Cutting an 11-site piece of the triangular lattice into fragments: lower bounds in the Hubbard model

The sites, with one orbital each, lie on a triangular grid:

   1
 2   3       4   5
       6   7       8   9
            10  11

The 12 nearest-neighbour bonds are 1–2–3, 4–5, 6–7, 8–9, 10–11, 1–3, 3–6, 4–7, 5–8, 7–10 and 8–11. The Hamiltonian is H = −t Σ hᵢⱼ + U Σ nᵢ↑nᵢ↓, where hᵢⱼ = Σσ (c†ᵢσ cⱼσ + h.c.) hops along a bond. Here t = 1 and U = 4, so energies are in units of t.

We bound E₀, the lowest energy of this finite lattice model with 10 electrons, using interacting pieces of at most five sites.

Bounds are rounded outwards (lower ones down, upper ones up), unless marked “about”. Gaps and percentages come from the printed numbers.

From above, the best determinant found, which breaks spin symmetry with |n↑ − n↓| up to 0.89, gives −6.743 and a Lanczos vector of spin 0 over 213,444 determinants gives E₀ ≤ −8.135, with a hopping energy of −12.0. For a lower bound, put xᵢ = nᵢ − 1 and qᵢ = xᵢ²/2. Since Σxᵢ = −1, the on-site terms equal 4Σqᵢ − 2, and any multiple μ(Σxᵢ + 1) can be subtracted. If H is cut into pieces, E₀ is at least the sum of their lowest eigenvalues, each taken over all electron numbers N and spins S (Anderson's bound).

Start with the bonds. Each term is shared equally among those of the 12 pieces that contain it. Here μ = −2.4, which leaves a constant of 0.4. Like pieces share a row.

piece | how many | N, S | energy ≥
−h₁₂ + 2(q₁ + q₂) + 1.2(x₁ + x₂) | 3 | 2, 0 | −1.237
−h₁₃ + 2q₁ + (4/3)q₃ + 1.2x₁ + 0.8x₃ | 8 | 2, 0 | −1.350
−h₈₉ + (4/3)q₈ + 4q₉ + 0.8x₈ + 2.4x₉ | 1 | 1, 1/2 | −1.276

So E₀ ≥ 0.4 − 3×1.237 − 8×1.350 − 1.276 = −15.387. The pieces' ground states disagree: ⟨q₈⟩ is 0.158 in {5, 8} but 0.217 in {8, 9} (the symmetry-averaged trial state has 0.128). Moving a little of a term to the piece where it contributes the higher energy raises the sum.

The next table tunes the shares, then adds a free-electron piece that spans the whole graph (its minimum is −Σ|one-electron levels|), and then lets overlapping pieces trade terms Sᵢ·Sⱼ, xᵢxⱼ and longer hops that cancel in the sum. Each entry has its own tuned μ. A piece that lies inside a larger one is dropped.

pieces | how many | sites in each | equal | tuned | free piece | trades | gap/hopping energy | seconds
bonds | 12 | 2 | −15.370 | −15.269 | −12.099 | −12.099 | 33% | 0.7
stars (a site and its neighbours) | 8 | 3–4 | −10.070 | −9.110 | −9.110 | −9.085 | 7.9% | 1.2
connected triples | 14 | 3 | −11.145 | −10.179 | −10.056 | −9.940 | 15% | 1.3
connected sets of four | 17 | 4 | −10.796 | −8.977 | −8.977 | −8.792 | 5.5% | 2.7
bonds with all their neighbours | 8 | 4–5 | −9.904 | −8.744 | −8.744 | −8.575 | 3.7% | 2.7

For the bonds with all their neighbours, the three steps remove 66%, 0% and 10% of the equal shares' gap. Without the free piece, the tuned bonds do worse than simply dropping U, which gives about −14.46.

Here is a whole certificate on the bonds with all their neighbours, with the shares from the column “tuned” rounded. Here μ = −0.7, which leaves a constant of −1.3. One piece is left with no terms. Copies are images under the symmetries of H. A piece's slack is its mean in the symmetry-averaged trial state less its bound.

piece | copies | N, S | energy ≥ | slack
−(h₁₂ + h₁₃ + h₂₃ + h₃₆) − 0.2h₆₇ + 4(q₁ + q₂ + q₃) + 2.7q₆ + 0.2q₇ + 0.7(x₁ + x₂ + x₃) + 0.4x₆ − 0.1x₇ | 1 | 4, 0 | −2.413 | 0.073
−0.3(h₄₅ + h₇,₁₀) − 0.55h₄₇ − 0.4h₆₇ + 2.25q₄ + 0.35(q₅ + q₁₀) + 0.65q₆ + 1.85q₇ + 0.35(x₄ + x₇) + 0.2x₅ + 0.15x₆ + 0.05x₁₀ | 2 | 5, 1/2 | −0.993 | 0.134
−0.35h₄₅ − 0.15h₄₇ − 0.1h₅₈ + 1.15q₄ + 1.1q₅ + 0.05(q₇ + q₈) + 0.1(x₄ + x₅) + 0.05(x₇ + x₈) | 2 | 3, 1/2 | −0.446 | 0.070
−0.35h₄₅ − 0.6h₅₈ − 0.5h₈₉ − 0.3h₈,₁₁ + 0.25q₄ + 2.25q₅ + 1.95q₈ + 2q₉ + 0.3q₁₁ + 0.2x₄ + 0.3(x₅ + x₈) + 0.35x₉ + 0.1x₁₁ | 2 | 4, 0 | −1.101 | 0.088

So E₀ ≥ −1.3 − 2.413 − 2×0.993 − 2×0.446 − 2×1.101 = −8.793. The slacks of all copies add up to 0.657, which is this certificate's gap up to rounding, and 41% of that lies in the piece on {4, 5, 6, 7, 10} and its image. The best entry in the table of all the cuts gives −8.575 ≤ E₀ ≤ −8.135.